Three-index inequalities that P, Q and G leave violated

Example 1: azomethane with its C4–H10 bond stretched to 2.30 Å, in the valence orbitals of 6-31G

Azomethane (C₂H₆N₂, SMILES C/N=N/C, with its heavy atoms numbered from the left), with its C4–H10 bond stretched from 1.09 to 2.30 Å. Its nuclei are fixed at these points, in Å:
C1 −0.099 −1.785 0
N2 0.401 −0.443 0
N3 −0.476 0.44 0
C4 0.024 1.782 0
H5 0.304 −2.288 −0.88
H6 0.304 −2.288 0.88
H7 −1.193 −1.833 0
H8 −0.379 2.285 0.88
H9 −0.379 2.285 −0.88
H10 2.321 1.882 0
We keep 24 electrons in 22 localized RHF/6-31G valence orbitals, freeze 8 core electrons and leave out everything beyond the span of the intrinsic atomic orbitals (built on a minimal ANO-RCC basis). Filled in Hartree–Fock: 1 = σ(C1–N2), 2 = σ(C1–H5), 3 = σ(C1–H6), 4 = σ(C1–H7), 5 = sp(N2), 6 = σ(N2–N3), 7 = π(N2–N3), 8 = sp(N3), 9 = σ(N3–C4), 10 = σ(C4–H8), 11 = σ(C4–H9), 12 = σ(C4–H10). Empty: 13 = σ*(C1–N2), 14 = σ*(C1–H5), 15 = σ*(C1–H6), 16 = σ*(C1–H7), 17 = σ*(N2–N3), 18 = π*(N2–N3), 19 = σ*(N3–C4), 20 = σ*(C4–H8), 21 = σ*(C4–H9), 22 = σ*(C4–H10).

H is the Hamiltonian in these orbitals, defined by its integrals rounded to doubles, and E₀ is its lowest singlet energy, in this finite basis and not the continuum. Energies are in millihartree, measured from the Hartree–Fock energy, rounded to −187.76768 hartree. Hartree–Fock means the solution that our iterations reach, which need not be the lowest. Bounds are proved, rounding errors included, and other numbers are only computed. The bounds are rounded outwards, and the windows between them come from the printed numbers. A solve can stop short of its optimum, usually by under 0.1 millihartree, so two solves of the same program can differ slightly.

A lower bound L comes from a semidefinite program that writes H − L as a sum of squares, plus terms that vanish at this electron number and spin. The P, Q and G conditions supply the squares O†O in which O is a sum of terms a_p a_q (P), of terms a†_p a†_q (Q), or of terms a†_p a_q and a constant (G). The T2′ condition supplies (C + u)†(C + u) + (C + v)(C + v)†, whose three-body parts cancel. Here C is a sum of cubic terms a†_p a_q a_r, and u and v are sums of single annihilators. The T1 condition supplies C†C + CC† with C a sum of terms a_p a_q a_r. For a singlet, T1 and T2′ each split by the spin of C, into a doublet and a quartet part. The quartet part of T2′ has no u or v, so it is plain T2. The dual program minimizes the energy over one- and two-electron density matrices that give the vanishing terms a zero mean and no allowed square a negative one. No real state need have these relaxed density matrices. A square's mean is a quadratic form in its coefficients, so each condition says that this form's matrix has no negative eigenvalue. To write it, we normal-order the terms with respect to Hartree–Fock, and count distinct products of spin-orbital operators as orthonormal.

An upper bound comes from a trial state, for which we try two or more choices of orbitals and starting point, suggested by a rough solve with the whole T2′ doublet, and keep the most promising. Apart from the bound, we compute the state's second-order perturbation correction, from a random sample of its terms if there are too many to sum.

A selected-CI trial state of about 1 million determinants in localized orbitals gives E₀ ≤ −333.7, and second-order perturbation theory would lower its energy by 1.2. P, Q and G give E₀ ≥ −439.2, so the window between the bounds is 105.5 wide.

We show by hand that no state has the relaxed density matrices of P, Q and G. Any C that is cubic in creators and annihilators has {C†, C} = C†C + CC† ≥ 0, and this anticommutator is at most a two-electron operator. To find short C that violate it, we take the terms that weigh most in the lowest eigenvectors of the T1 and T2 matrices, up to 900 for each spin and symmetry, and run a beam search over sums of up to four of them. Here are a few, picked for both violation and variety, with their coefficients rounded to integers. Spin orbitals are written as an orbital's number and a spin, n is a†a, and means are in thousandths. Everything is real, so ⟨{B†, A}⟩ = ⟨{A†, B}⟩.

Inequality 1 is of type T2, on 4 = σ(C1–H7), 16 = σ*(C1–H7) and 18 = π*(N2–N3).
Let C = a†18↓ a16↑ a4↑.
{C†, C} = n18↓ + n4↑ n16↑ − n4↑ n18↓ − n16↑ n18↓
operator | trial state | relaxed
n18↓ | 48.72 | 78.49
n4↑ n16↑ | 1.64 | 1.01
n4↑ n18↓ | 48.08 | 72.04
n16↑ n18↓ | 0.72 | 8.80
At the relaxed density matrices:
⟨{C†, C}⟩ = 78.49 + 1.01 − 72.04 − 8.80 = −1.34
That is negative, where the trial state gives 1.56. Imposing T2′ on this triple of orbitals, with every choice of spins and any u and v, raises the lower bound by 0.01.

Inequality 2 is of type T1, on 4 = σ(C1–H7), 8 = sp(N3) and 16 = σ*(C1–H7).
Let C = a16↑ a8↑ a4↑.
{C†, C} = 1 − n4↑ − n8↑ − n16↑ + n4↑ n8↑ + n4↑ n16↑ + n8↑ n16↑
operator | trial state | relaxed
n4↑ | 988.93 | 983.95
n8↑ | 990.87 | 970.91
n16↑ | 11.43 | 16.29
n4↑ n8↑ | 979.90 | 958.56
n4↑ n16↑ | 1.64 | 1.01
n8↑ n16↑ | 11.22 | 10.96
At the relaxed density matrices:
⟨{C†, C}⟩ = 1000 − 983.95 − 970.91 − 16.29 + 958.56 + 1.01 + 10.96 = −0.62
That is negative, where the trial state gives 1.53. Imposing T1 on this triple of orbitals, with every choice of spins, raises the lower bound by less than 0.01.

Inequality 3 is of type T1, on 10 = σ(C4–H8), 20 = σ*(C4–H8) and 22 = σ*(C4–H10).
Let C = a22↑ a20↑ a10↓.
{C†, C} = 1 − n20↑ − n22↑ − n10↓ + n20↑ n22↑ + n10↓ n20↑ + n10↓ n22↑
operator | trial state | relaxed
n20↑ | 12.13 | 18.80
n22↑ | 134.83 | 153.11
n10↓ | 987.74 | 981.20
n20↑ n22↑ | 1.62 | 7.36
n10↓ n20↑ | 2.96 | 2.38
n10↓ n22↑ | 132.37 | 142.78
At the relaxed density matrices:
⟨{C†, C}⟩ = 1000 − 18.80 − 153.11 − 981.20 + 7.36 + 2.38 + 142.78 = −0.59
That is negative, where the trial state gives 2.25. Imposing T1 on this triple of orbitals, with every choice of spins, raises the lower bound by 0.01.

Inequality 4 is of type T1, on 11 = σ(C4–H9), 21 = σ*(C4–H9) and 22 = σ*(C4–H10).
Let A = a22↑ a21↑ a11↓ and B = a21↑ a11↑ a22↓.
{A†, A} = 1 − n21↑ − n22↑ − n11↓ + n21↑ n22↑ + n11↓ n21↑ + n11↓ n22↑
{B†, B} = 1 − n11↑ − n21↑ − n22↓ + n11↑ n21↑ + n11↑ n22↓ + n21↑ n22↓
{A†, B} = −a†22↑ a†11↓ a22↓ a11↑
operator | trial state | relaxed
n21↑ | 12.1 | 18.8
n22↑ | 134.8 | 153.1
n11↓ | 987.7 | 981.2
n21↑ n22↑ | 1.6 | 7.4
n11↓ n21↑ | 3.0 | 2.4
n11↓ n22↑ | 132.4 | 142.8
a†22↑ a†11↓ a22↓ a11↑ | −0.1 | −1.5
n11↑ | 987.7 | 981.2
n22↓ | 134.8 | 153.1
n11↑ n21↑ | 2.1 | 1.7
n11↑ n22↓ | 132.4 | 142.8
n21↑ n22↓ | 2.9 | 9.1
At the relaxed density matrices:
⟨{A†, A}⟩ = 1000 − 18.8 − 153.1 − 981.2 + 7.4 + 2.4 + 142.8 = −0.5
⟨{B†, B}⟩ = 1000 − 981.2 − 18.8 − 153.1 + 1.7 + 142.8 + 9.1 = 0.5
⟨{A†, B}⟩ = 1.5
Take C = A − B. Then ⟨{C†, C}⟩ = −0.5 + 0.5 − 2·1.5 = −3.0.
That is negative, where the trial state gives 5.0. Imposing T1 on these triples of orbitals, with every choice of spins, raises the lower bound by 0.01.

Inequality 5 is of type T1, on 8 = sp(N3), 12 = σ(C4–H10) and 22 = σ*(C4–H10).
Let A = a22↑ a12↑ a22↓, B = a22↑ a12↑ a8↓ and D = a22↑ a8↑ a22↓.
{A†, A} = 1 − n12↑ − n22↑ − n22↓ + n12↑ n22↑ + n12↑ n22↓ + n22↑ n22↓
{B†, B} = 1 − n12↑ − n22↑ − n8↓ + n12↑ n22↑ + n8↓ n12↑ + n8↓ n22↑
{D†, D} = 1 − n8↑ − n22↑ − n22↓ + n8↑ n22↑ + n8↑ n22↓ + n22↑ n22↓
{A†, B} = −a†22↓ a8↓ + n12↑ a†22↓ a8↓ + n22↑ a†22↓ a8↓
{A†, D} = −a†12↑ a8↑ + n22↑ a†12↑ a8↑ + n22↓ a†12↑ a8↑
{B†, D} = a†12↑ a†8↓ a22↓ a8↑
operator | trial state | relaxed
n12↑ | 870.41 | 867.73
n22↑ | 134.83 | 153.11
n22↓ | 134.83 | 153.11
n12↑ n22↑ | 8.31 | 23.59
n12↑ n22↓ | 10.35 | 24.91
n22↑ n22↓ | 125.91 | 128.64
a†22↓ a8↓ | −10.87 | −39.08
n12↑ a†22↓ a8↓ | −8.87 | −36.36
n22↑ a†22↓ a8↓ | −1.14 | 5.94
a†12↑ a8↑ | −15.92 | −20.84
n22↑ a†12↑ a8↑ | −15.73 | −20.81
n22↓ a†12↑ a8↑ | −16.43 | −21.96
n8↓ | 990.87 | 970.91
n8↓ n12↑ | 864.12 | 852.98
n8↓ n22↑ | 131.13 | 136.54
a†12↑ a†8↓ a22↓ a8↑ | −0.96 | −0.73
n8↑ | 990.87 | 970.91
n8↑ n22↑ | 129.11 | 127.52
n8↑ n22↓ | 131.13 | 136.54
At the relaxed density matrices:
⟨{A†, A}⟩ = 1000 − 867.73 − 153.11 − 153.11 + 23.59 + 24.91 + 128.64 = 3.19
⟨{B†, B}⟩ = 1000 − 867.73 − 153.11 − 970.91 + 23.59 + 852.98 + 136.54 = 21.36
⟨{D†, D}⟩ = 1000 − 970.91 − 153.11 − 153.11 + 127.52 + 136.54 + 128.64 = 115.57
⟨{A†, B}⟩ = 39.08 − 36.36 + 5.94 = 8.66
⟨{A†, D}⟩ = 20.84 − 20.81 − 21.96 = −21.93
⟨{B†, D}⟩ = −0.73
Take C = 5A − 2B + D. Then ⟨{C†, C}⟩ = 25·3.19 + 4·21.36 + 115.57 − 20·8.66 − 10·21.93 + 4·0.73 = −108.82.
That is negative, where the trial state gives 92.16. Imposing T1 on these triples of orbitals, with every choice of spins, raises the lower bound by 0.11.

Inequality 6 is of type T1, on 1 = σ(C1–N2), 5 = sp(N2), 6 = σ(N2–N3), 13 = σ*(C1–N2) and 17 = σ*(N2–N3).
Let A = a13↑ a5↑ a1↑, B = a13↑ a6↑ a1↑ and D = a17↑ a5↑ a1↑.
{A†, A} = 1 − n1↑ − n5↑ − n13↑ + n1↑ n5↑ + n1↑ n13↑ + n5↑ n13↑
{B†, B} = 1 − n1↑ − n6↑ − n13↑ + n1↑ n6↑ + n1↑ n13↑ + n6↑ n13↑
{D†, D} = 1 − n1↑ − n5↑ − n17↑ + n1↑ n5↑ + n1↑ n17↑ + n5↑ n17↑
{A†, B} = −a†5↑ a6↑ + n1↑ a†5↑ a6↑ + n13↑ a†5↑ a6↑
{A†, D} = −a†13↑ a17↑ + n1↑ a†13↑ a17↑ + n5↑ a†13↑ a17↑
{B†, D} = a†6↑ a†13↑ a17↑ a5↑
operator | trial state | relaxed
n1↑ | 987.21 | 980.61
n5↑ | 994.51 | 977.82
n13↑ | 14.26 | 20.82
n1↑ n5↑ | 981.91 | 962.65
n1↑ n13↑ | 3.61 | 2.94
n5↑ n13↑ | 13.01 | 13.38
a†5↑ a6↑ | 2.28 | 4.73
n1↑ a†5↑ a6↑ | 2.21 | 4.41
n13↑ a†5↑ a6↑ | −0.22 | −0.64
a†13↑ a17↑ | −0.13 | 0.05
n1↑ a†13↑ a17↑ | −0.06 | 0.61
n5↑ a†13↑ a17↑ | −0.65 | −3.46
n6↑ | 988.33 | 984.20
n1↑ n6↑ | 975.82 | 967.87
n6↑ n13↑ | 13.64 | 15.79
a†6↑ a†13↑ a17↑ a5↑ | −0.10 | −0.95
n17↑ | 14.67 | 19.29
n1↑ n17↑ | 13.88 | 13.88
n5↑ n17↑ | 13.22 | 12.03
At the relaxed density matrices:
⟨{A†, A}⟩ = 1000 − 980.61 − 977.82 − 20.82 + 962.65 + 2.94 + 13.38 = −0.28
⟨{B†, B}⟩ = 1000 − 980.61 − 984.20 − 20.82 + 967.87 + 2.94 + 15.79 = 0.97
⟨{D†, D}⟩ = 1000 − 980.61 − 977.82 − 19.29 + 962.65 + 13.88 + 12.03 = 10.84
⟨{A†, B}⟩ = −4.73 + 4.41 − 0.64 = −0.96
⟨{A†, D}⟩ = −0.05 + 0.61 − 3.46 = −2.90
⟨{B†, D}⟩ = −0.95
Take C = 3A + B + D. Then ⟨{C†, C}⟩ = −9·0.28 + 0.97 + 10.84 − 6·0.96 − 6·2.90 − 2·0.95 = −15.77.
That is negative, where the trial state gives 33.42. Imposing T1 on these triples of orbitals, with every choice of spins, raises the lower bound by 0.09.

Inequality 7 is of type T2, on 2 = σ(C1–H5), 3 = σ(C1–H6), 13 = σ*(C1–N2), 14 = σ*(C1–H5), 15 = σ*(C1–H6) and 16 = σ*(C1–H7).
Let A = a†3↑ a14↑ a2↑, B = a†3↓ a2↓ a14↑, D = a†15↓ a14↓ a14↑ and F = a†16↓ a13↓ a14↑.
{A†, A} = n3↑ − n2↑ n3↑ + n2↑ n14↑ − n3↑ n14↑
{B†, B} = n3↓ + n2↓ n14↑ − n3↓ n14↑ − n2↓ n3↓
{D†, D} = n15↓ + n14↑ n14↓ − n14↑ n15↓ − n14↓ n15↓
{F†, F} = n16↓ + n13↓ n14↑ − n14↑ n16↓ − n13↓ n16↓
{A†, B} = −a†2↑ a†3↓ a2↓ a3↑
{A†, D} = −a†2↑ a†15↓ a14↓ a3↑
{A†, F} = −a†2↑ a†16↓ a13↓ a3↑
{B†, D} = a†2↓ a†15↓ a14↓ a3↓
{B†, F} = a†2↓ a†16↓ a13↓ a3↓
{D†, F} = −a†14↓ a†16↓ a15↓ a13↓
operator | trial state | relaxed
n3↑ | 988.48 | 983.58
n2↑ n3↑ | 977.18 | 973.50
n2↑ n14↑ | 1.44 | 1.18
n3↑ n14↑ | 10.76 | 10.14
a†2↑ a†3↓ a2↓ a3↑ | 0.60 | −0.04
a†2↑ a†15↓ a14↓ a3↑ | −2.70 | −3.24
a†2↑ a†16↓ a13↓ a3↑ | 0.27 | 1.21
n3↓ | 988.48 | 983.58
n2↓ n14↑ | 2.23 | 1.90
n3↓ n14↑ | 10.65 | 9.81
n2↓ n3↓ | 977.18 | 973.50
a†2↓ a†15↓ a14↓ a3↓ | −4.20 | −4.91
a†2↓ a†16↓ a13↓ a3↓ | 0.24 | 1.70
n15↓ | 11.31 | 16.58
n14↑ n14↓ | 8.90 | 14.51
n14↑ n15↓ | 0.71 | 7.06
n14↓ n15↓ | 0.17 | 6.54
a†14↓ a†16↓ a15↓ a13↓ | 0.00 | 0.21
n16↓ | 11.43 | 16.29
n13↓ n14↑ | 0.75 | 7.99
n14↑ n16↓ | 0.68 | 7.10
n13↓ n16↓ | 0.32 | 7.76
At the relaxed density matrices:
⟨{A†, A}⟩ = 983.58 − 973.50 + 1.18 − 10.14 = 1.12
⟨{B†, B}⟩ = 983.58 + 1.90 − 9.81 − 973.50 = 2.17
⟨{D†, D}⟩ = 16.58 + 14.51 − 7.06 − 6.54 = 17.49
⟨{F†, F}⟩ = 16.29 + 7.99 − 7.10 − 7.76 = 9.42
⟨{A†, B}⟩ = 0.04
⟨{A†, D}⟩ = 3.24
⟨{A†, F}⟩ = −1.21
⟨{B†, D}⟩ = −4.91
⟨{B†, F}⟩ = 1.70
⟨{D†, F}⟩ = −0.21
Take C = 4A − 4B − 2D + F. Then ⟨{C†, C}⟩ = 16·1.12 + 16·2.17 + 4·17.49 + 9.42 − 32·0.04 − 16·3.24 − 8·1.21 − 16·4.91 − 8·1.70 + 4·0.21 = −22.10.
That is negative, where the trial state gives 70.98. Imposing T2′ on these triples of orbitals, with every choice of spins and any u and v, raises the lower bound by 0.02.

Now we try longer operators. For each condition below we find the lowest eigenvector of its whole matrix at the relaxed density matrices of P, Q and G. We rank its cubic terms by their squared coefficient times their diagonal element's height above that eigenvalue. We take the highest, with every choice of spins on the same orbitals, and impose the condition on those alone, with any u and v for T2′. The eigenvalues are those of that smaller matrix, in thousandths. A negative eigenvalue is a violation, and any above −0.05 is shown as 0.

T1 doublet:
cubic terms | lowest eigenvalue | fifth | E₀ ≥ | gain
11 | −0.4 | 0 | −439.2 | 0.0
40 | −6.8 | 0 | −439.1 | 0.1
137 | −11.3 | −3.5 | −437.9 | 1.3
429 | −13.6 | −8.9 | −432.4 | 6.8
1349 | −15.0 | −12.4 | −416.1 | 23.1
3542 (all) | −15.3 | −14.1 | −391.1 | 48.1

T2 quartet:
cubic terms | lowest eigenvalue | fifth | E₀ ≥ | gain
10 | −2.9 | 0 | −439.2 | 0.0
30 | −7.0 | 0 | −439.1 | 0.1
100 | −11.7 | −0.5 | −438.6 | 0.6
300 | −14.3 | −3.5 | −437.3 | 1.9
1000 | −15.7 | −7.9 | −429.5 | 9.7
5082 (all) | −16.2 | −12.4 | −393.0 | 46.2

T2′ doublet:
cubic terms | lowest eigenvalue | fifth | E₀ ≥ | gain
15 | −6.9 | 0 | −439.2 | 0.0
48 | −13.5 | 0 | −438.8 | 0.4
166 | −25.7 | −3.0 | −436.6 | 2.6
451 | −36.8 | −10.1 | −428.7 | 10.5
1477 | −46.4 | −21.3 | −399.9 | 39.3
4369 | −51.9 | −34.6 | −367.9 | 71.3
10648 (all) | −53.4 | −42.7 | −338.6 | 100.6

Example 2: the cation C₂H₂NO⁺ (SMILES [CH+]=NC=O), in the valence orbitals of 6-31G

The definitions and methods carry over from above, with every symbol now referring to this example.

The cation C₂H₂NO⁺ (SMILES [CH+]=NC=O, with its heavy atoms numbered from the left). Its nuclei are fixed at these points, in Å:
C1 −0.14 −1.778 0
N 0.079 −0.659 0
C3 0.417 0.777 0
O −0.423 1.575 0
H5 −0.342 −2.833 0
H6 1.512 0.852 0
We keep 20 electrons in 18 localized RHF/6-31G valence orbitals, freeze 8 core electrons and leave out everything beyond the span of the intrinsic atomic orbitals (built on a minimal ANO-RCC basis). Filled in Hartree–Fock: 1 = σ(C1–N), 2 = πz(C1–N), 3 = π(C1–N), 4 = σ(C1–H5), 5 = σ(N–C3), 6 = σ(C3–O), 7 = πz(C3–O), 8 = σ(C3–H6), 9 = sp(O), 10 = p(O). Empty: 11 = σ*(C1–N), 12 = πz*(C1–N), 13 = π*(C1–N), 14 = σ*(C1–H5), 15 = σ*(N–C3), 16 = σ*(C3–O), 17 = πz*(C3–O), 18 = σ*(C3–H6).

Energies are in millihartree, measured from the Hartree–Fock energy, rounded to −205.76477 hartree.

A selected-CI trial state of about 1 million determinants in localized orbitals gives E₀ ≤ −288.1, and second-order perturbation theory would lower its energy by 0.19. P, Q and G give E₀ ≥ −364.2, so the window between the bounds is 76.1 wide.

Inequality 1 is of type T1, on 4 = σ(C1–H5), 12 = πz*(C1–N) and 14 = σ*(C1–H5).
Let C = a14↑ a12↑ a4↑.
{C†, C} = 1 − n4↑ − n12↑ − n14↑ + n4↑ n12↑ + n4↑ n14↑ + n12↑ n14↑
operator | trial state | relaxed
n4↑ | 988.5 | 983.1
n12↑ | 36.3 | 55.0
n14↑ | 9.7 | 15.6
n4↑ n12↑ | 34.4 | 43.8
n4↑ n14↑ | 1.5 | 1.4
n12↑ n14↑ | 0.4 | 5.3
At the relaxed density matrices:
⟨{C†, C}⟩ = 1000 − 983.1 − 55.0 − 15.6 + 43.8 + 1.4 + 5.3 = −3.2
That is negative, where the trial state gives 1.8. Imposing T1 on this triple of orbitals, with every choice of spins, raises the lower bound by 0.22.

Inequality 2 is of type T1, on 2 = πz(C1–N), 4 = σ(C1–H5), 11 = σ*(C1–N), 12 = πz*(C1–N) and 14 = σ*(C1–H5).
Let A = a14↑ a12↑ a4↓ and B = a14↑ a2↑ a11↓.
{A†, A} = 1 − n12↑ − n14↑ − n4↓ + n12↑ n14↑ + n4↓ n12↑ + n4↓ n14↑
{B†, B} = 1 − n2↑ − n14↑ − n11↓ + n2↑ n14↑ + n2↑ n11↓ + n11↓ n14↑
{A†, B} = a†12↑ a†4↓ a11↓ a2↑
operator | trial state | relaxed
n12↑ | 36.32 | 54.99
n14↑ | 9.72 | 15.58
n4↓ | 988.49 | 983.08
n12↑ n14↑ | 0.38 | 5.32
n4↓ n12↑ | 34.76 | 44.25
n4↓ n14↑ | 1.72 | 1.40
a†12↑ a†4↓ a11↓ a2↑ | −3.40 | −6.35
n2↑ | 966.23 | 958.06
n11↓ | 9.20 | 11.73
n2↑ n14↑ | 8.82 | 11.70
n2↑ n11↓ | 6.87 | 6.47
n11↓ n14↑ | 0.35 | 2.21
At the relaxed density matrices:
⟨{A†, A}⟩ = 1000 − 54.99 − 15.58 − 983.08 + 5.32 + 44.25 + 1.40 = −2.68
⟨{B†, B}⟩ = 1000 − 958.06 − 15.58 − 11.73 + 11.70 + 6.47 + 2.21 = 35.01
⟨{A†, B}⟩ = −6.35
Take C = 4A + B. Then ⟨{C†, C}⟩ = −16·2.68 + 35.01 − 8·6.35 = −58.67.
That is negative, where the trial state gives 40.97. Imposing T1 on these triples of orbitals, with every choice of spins, raises the lower bound by 0.36.

Inequality 3 is of type T2, on 3 = π(C1–N), 4 = σ(C1–H5), 13 = π*(C1–N) and 14 = σ*(C1–H5).
Let A = a†3↓ a14↑ a4↑ and B = a†4↓ a13↑ a4↑.
{A†, A} = n3↓ + n4↑ n14↑ − n3↓ n4↑ − n3↓ n14↑
{B†, B} = n4↓ + n4↑ n13↑ − n4↑ n4↓ − n4↓ n13↑
{A†, B} = −a†14↑ a†4↓ a3↓ a13↑
operator | trial state | relaxed
n3↓ | 965.7 | 957.9
n4↑ n14↑ | 1.5 | 1.4
n3↓ n4↑ | 955.5 | 947.8
n3↓ n14↑ | 8.9 | 13.3
a†14↑ a†4↓ a3↓ a13↑ | −0.6 | −1.9
n4↓ | 988.5 | 983.1
n4↑ n13↑ | 33.9 | 37.4
n4↑ n4↓ | 985.4 | 982.4
n4↓ n13↑ | 34.2 | 37.3
At the relaxed density matrices:
⟨{A†, A}⟩ = 957.9 + 1.4 − 947.8 − 13.3 = −1.8
⟨{B†, B}⟩ = 983.1 + 37.4 − 982.4 − 37.3 = 0.8
⟨{A†, B}⟩ = 1.9
Take C = A − B. Then ⟨{C†, C}⟩ = −1.8 + 0.8 − 2·1.9 = −4.8.
That is negative, where the trial state gives 4.4. Imposing T2′ on these triples of orbitals, with every choice of spins and any u and v, raises the lower bound by 0.17.

Inequality 4 is of type T2, on 3 = π(C1–N), 4 = σ(C1–H5) and 14 = σ*(C1–H5).
Let A = a†3↓ a4↓ a14↑ and B = a†4↑ a14↑ a3↑.
{A†, A} = n3↓ − n3↓ n14↑ + n4↓ n14↑ − n3↓ n4↓
{B†, B} = n4↑ − n3↑ n4↑ + n3↑ n14↑ − n4↑ n14↑
{A†, B} = −a†4↑ a†4↓ a3↓ a3↑
operator | trial state | relaxed
n3↓ | 965.70 | 957.94
n3↓ n14↑ | 8.88 | 13.28
n4↓ n14↑ | 1.72 | 1.40
n3↓ n4↓ | 954.78 | 947.78
a†4↑ a†4↓ a3↓ a3↑ | 3.79 | 6.64
n4↑ | 988.49 | 983.08
n3↑ n4↑ | 954.78 | 947.78
n3↑ n14↑ | 8.79 | 12.01
n4↑ n14↑ | 1.49 | 1.35
At the relaxed density matrices:
⟨{A†, A}⟩ = 957.94 − 13.28 + 1.40 − 947.78 = −1.72
⟨{B†, B}⟩ = 983.08 − 947.78 + 12.01 − 1.35 = 45.96
⟨{A†, B}⟩ = −6.64
Take C = 5A + B. Then ⟨{C†, C}⟩ = −25·1.72 + 45.96 − 10·6.64 = −63.44.
That is negative, where the trial state gives 97.11. Imposing T2′ on these triples of orbitals, with every choice of spins and any u and v, raises the lower bound by 0.11.

Inequality 5 is of type T1, on 3 = π(C1–N), 4 = σ(C1–H5), 11 = σ*(C1–N), 13 = π*(C1–N) and 14 = σ*(C1–H5).
Let A = a14↑ a13↑ a4↓ and B = a14↑ a3↑ a11↓.
{A†, A} = 1 − n13↑ − n14↑ − n4↓ + n13↑ n14↑ + n4↓ n13↑ + n4↓ n14↑
{B†, B} = 1 − n3↑ − n14↑ − n11↓ + n3↑ n14↑ + n3↑ n11↓ + n11↓ n14↑
{A†, B} = a†13↑ a†4↓ a11↓ a3↑
operator | trial state | relaxed
n13↑ | 35.71 | 47.62
n14↑ | 9.72 | 15.58
n4↓ | 988.49 | 983.08
n13↑ n14↑ | 0.38 | 5.03
n4↓ n13↑ | 34.21 | 37.34
n4↓ n14↑ | 1.72 | 1.40
a†13↑ a†4↓ a11↓ a3↑ | −3.48 | −6.54
n3↑ | 965.70 | 957.94
n11↓ | 9.20 | 11.73
n3↑ n14↑ | 8.79 | 12.01
n3↑ n11↓ | 6.81 | 6.91
n11↓ n14↑ | 0.35 | 2.21
At the relaxed density matrices:
⟨{A†, A}⟩ = 1000 − 47.62 − 15.58 − 983.08 + 5.03 + 37.34 + 1.40 = −2.51
⟨{B†, B}⟩ = 1000 − 957.94 − 15.58 − 11.73 + 12.01 + 6.91 + 2.21 = 35.88
⟨{A†, B}⟩ = −6.54
Take C = 4A + B. Then ⟨{C†, C}⟩ = −16·2.51 + 35.88 − 8·6.54 = −56.60.
That is negative, where the trial state gives 41.73. Imposing T1 on these triples of orbitals, with every choice of spins, raises the lower bound by 0.34.

Inequality 6 is of type T2, on 2 = πz(C1–N), 4 = σ(C1–H5), 12 = πz*(C1–N) and 14 = σ*(C1–H5).
Let A = a†2↓ a4↓ a14↑, B = a†2↑ a14↑ a4↑ and D = a†12↓ a4↓ a4↑.
{A†, A} = n2↓ − n2↓ n14↑ + n4↓ n14↑ − n2↓ n4↓
{B†, B} = n2↑ − n2↑ n4↑ − n2↑ n14↑ + n4↑ n14↑
{D†, D} = n12↓ + n4↑ n4↓ − n4↑ n12↓ − n4↓ n12↓
{A†, B} = −a†2↑ a†4↓ a2↓ a4↑
{A†, D} = −a†14↑ a†12↓ a2↓ a4↑
{B†, D} = a†14↑ a†12↓ a4↓ a2↑
operator | trial state | relaxed
n2↓ | 966.23 | 958.06
n2↓ n14↑ | 8.88 | 12.28
n4↓ n14↑ | 1.72 | 1.40
n2↓ n4↓ | 955.31 | 948.75
a†2↑ a†4↓ a2↓ a4↑ | 0.73 | −0.36
a†14↑ a†12↓ a2↓ a4↑ | −18.78 | −27.07
n2↑ | 966.23 | 958.06
n2↑ n4↑ | 955.31 | 948.75
n2↑ n14↑ | 8.82 | 11.70
n4↑ n14↑ | 1.49 | 1.35
a†14↑ a†12↓ a4↓ a2↑ | −20.95 | −34.35
n12↓ | 36.32 | 54.99
n4↑ n4↓ | 985.39 | 982.43
n4↑ n12↓ | 34.76 | 44.25
n4↓ n12↓ | 34.43 | 43.83
At the relaxed density matrices:
⟨{A†, A}⟩ = 958.06 − 12.28 + 1.40 − 948.75 = −1.57
⟨{B†, B}⟩ = 958.06 − 948.75 − 11.70 + 1.35 = −1.04
⟨{D†, D}⟩ = 54.99 + 982.43 − 44.25 − 43.83 = 949.34
⟨{A†, B}⟩ = 0.36
⟨{A†, D}⟩ = 27.07
⟨{B†, D}⟩ = −34.35
Take C = 15A − 15B − D. Then ⟨{C†, C}⟩ = −225·1.57 − 225·1.04 + 949.34 − 450·0.36 − 30·27.07 − 30·34.35 = −1642.51.
That is negative, where the trial state gives 1742.87. Imposing T2′ on these triples of orbitals, with every choice of spins and any u and v, raises the lower bound by 0.15.

Inequality 7 is of type T1, on 5 = σ(N–C3), 8 = σ(C3–H6), 10 = p(O), 15 = σ*(N–C3) and 18 = σ*(C3–H6).
Let A = a15↑ a10↑ a5↑, B = a18↑ a10↑ a8↑, D = a15↑ a10↑ a8↑ and F = a18↑ a10↑ a5↑.
{A†, A} = 1 − n5↑ − n10↑ − n15↑ + n5↑ n10↑ + n5↑ n15↑ + n10↑ n15↑
{B†, B} = 1 − n8↑ − n10↑ − n18↑ + n8↑ n10↑ + n8↑ n18↑ + n10↑ n18↑
{D†, D} = 1 − n8↑ − n10↑ − n15↑ + n8↑ n10↑ + n8↑ n15↑ + n10↑ n15↑
{F†, F} = 1 − n5↑ − n10↑ − n18↑ + n5↑ n10↑ + n5↑ n18↑ + n10↑ n18↑
{A†, B} = a†5↑ a†15↑ a18↑ a8↑
{A†, D} = −a†5↑ a8↑ + n10↑ a†5↑ a8↑ + n15↑ a†5↑ a8↑
{A†, F} = −a†15↑ a18↑ + n5↑ a†15↑ a18↑ + n10↑ a†15↑ a18↑
{B†, D} = −a†18↑ a15↑ + n8↑ a†18↑ a15↑ + n10↑ a†18↑ a15↑
{B†, F} = −a†8↑ a5↑ + n10↑ a†8↑ a5↑ + n18↑ a†8↑ a5↑
{D†, F} = a†8↑ a†15↑ a18↑ a5↑
operator | trial state | relaxed
n5↑ | 989.3 | 980.2
n10↑ | 989.4 | 975.3
n15↑ | 18.5 | 24.4
n5↑ n10↑ | 978.8 | 963.1
n5↑ n15↑ | 11.0 | 6.2
n10↑ n15↑ | 10.5 | 8.7
a†5↑ a†15↑ a18↑ a8↑ | −0.1 | 0.0
a†5↑ a8↑ | 1.6 | 2.4
n10↑ a†5↑ a8↑ | 1.6 | 2.1
n15↑ a†5↑ a8↑ | 0.8 | 2.2
a†15↑ a18↑ | 0.2 | −0.6
n5↑ a†15↑ a18↑ | 1.0 | 1.3
n10↑ a†15↑ a18↑ | −2.2 | −5.0
n8↑ | 988.1 | 982.2
n18↑ | 11.6 | 16.8
n8↑ n10↑ | 977.7 | 961.6
n8↑ n18↑ | 2.5 | 1.1
n10↑ n18↑ | 10.3 | 10.9
a†18↑ a15↑ | 0.2 | −0.6
n8↑ a†18↑ a15↑ | 1.0 | 0.5
n10↑ a†18↑ a15↑ | −2.2 | −5.0
a†8↑ a5↑ | 1.6 | 2.4
n10↑ a†8↑ a5↑ | 1.6 | 2.1
n18↑ a†8↑ a5↑ | 0.9 | 1.7
n8↑ n15↑ | 17.4 | 17.0
a†8↑ a†15↑ a18↑ a5↑ | 1.9 | 4.1
n5↑ n18↑ | 11.0 | 10.6
At the relaxed density matrices:
⟨{A†, A}⟩ = 1000 − 980.2 − 975.3 − 24.4 + 963.1 + 6.2 + 8.7 = −1.9
⟨{B†, B}⟩ = 1000 − 982.2 − 975.3 − 16.8 + 961.6 + 1.1 + 10.9 = −0.7
⟨{D†, D}⟩ = 1000 − 982.2 − 975.3 − 24.4 + 961.6 + 17.0 + 8.7 = 5.4
⟨{F†, F}⟩ = 1000 − 980.2 − 975.3 − 16.8 + 963.1 + 10.6 + 10.9 = 12.3
⟨{A†, B}⟩ = 0.0
⟨{A†, D}⟩ = −2.4 + 2.1 + 2.2 = 1.9
⟨{A†, F}⟩ = 0.6 + 1.3 − 5.0 = −3.1
⟨{B†, D}⟩ = 0.6 + 0.5 − 5.0 = −3.9
⟨{B†, F}⟩ = −2.4 + 2.1 + 1.7 = 1.4
⟨{D†, F}⟩ = 4.1
Take C = 2A − 2B − D + F. Then ⟨{C†, C}⟩ = −4·1.9 − 4·0.7 + 5.4 + 12.3 + 8·0.0 − 4·1.9 − 4·3.1 − 4·3.9 − 4·1.4 − 2·4.1 = −42.1.
That is negative, where the trial state gives 16.4. Imposing T1 on these triples of orbitals, with every choice of spins, raises the lower bound by 0.35.

Now we try longer operators.

T1 doublet:
cubic terms | lowest eigenvalue | fifth | E₀ ≥ | gain
14 | −5.2 | 0 | −364.0 | 0.2
40 | −9.8 | −2.0 | −362.7 | 1.5
139 | −12.1 | −4.1 | −361.4 | 2.8
409 | −13.2 | −7.3 | −356.8 | 7.4
1938 (all) | −13.4 | −11.9 | −330.9 | 33.3

T1 quartet:
cubic terms | lowest eigenvalue | fifth | E₀ ≥ | gain
10 | −3.9 | 0 | −364.0 | 0.2
30 | −5.3 | 0 | −363.6 | 0.6
100 | −6.9 | −2.5 | −362.5 | 1.7
816 (all) | −7.5 | −6.4 | −353.5 | 10.7

T2′ doublet:
cubic terms | lowest eigenvalue | fifth | E₀ ≥ | gain
15 | 0 | 0 | −364.2 | 0.0
45 | −11.3 | 0 | −363.7 | 0.5
154 | −27.0 | −3.4 | −360.8 | 3.4
446 | −35.9 | −12.2 | −351.2 | 13.0
1350 | −40.4 | −19.7 | −334.5 | 29.7
5832 (all) | −40.9 | −32.0 | −291.5 | 72.7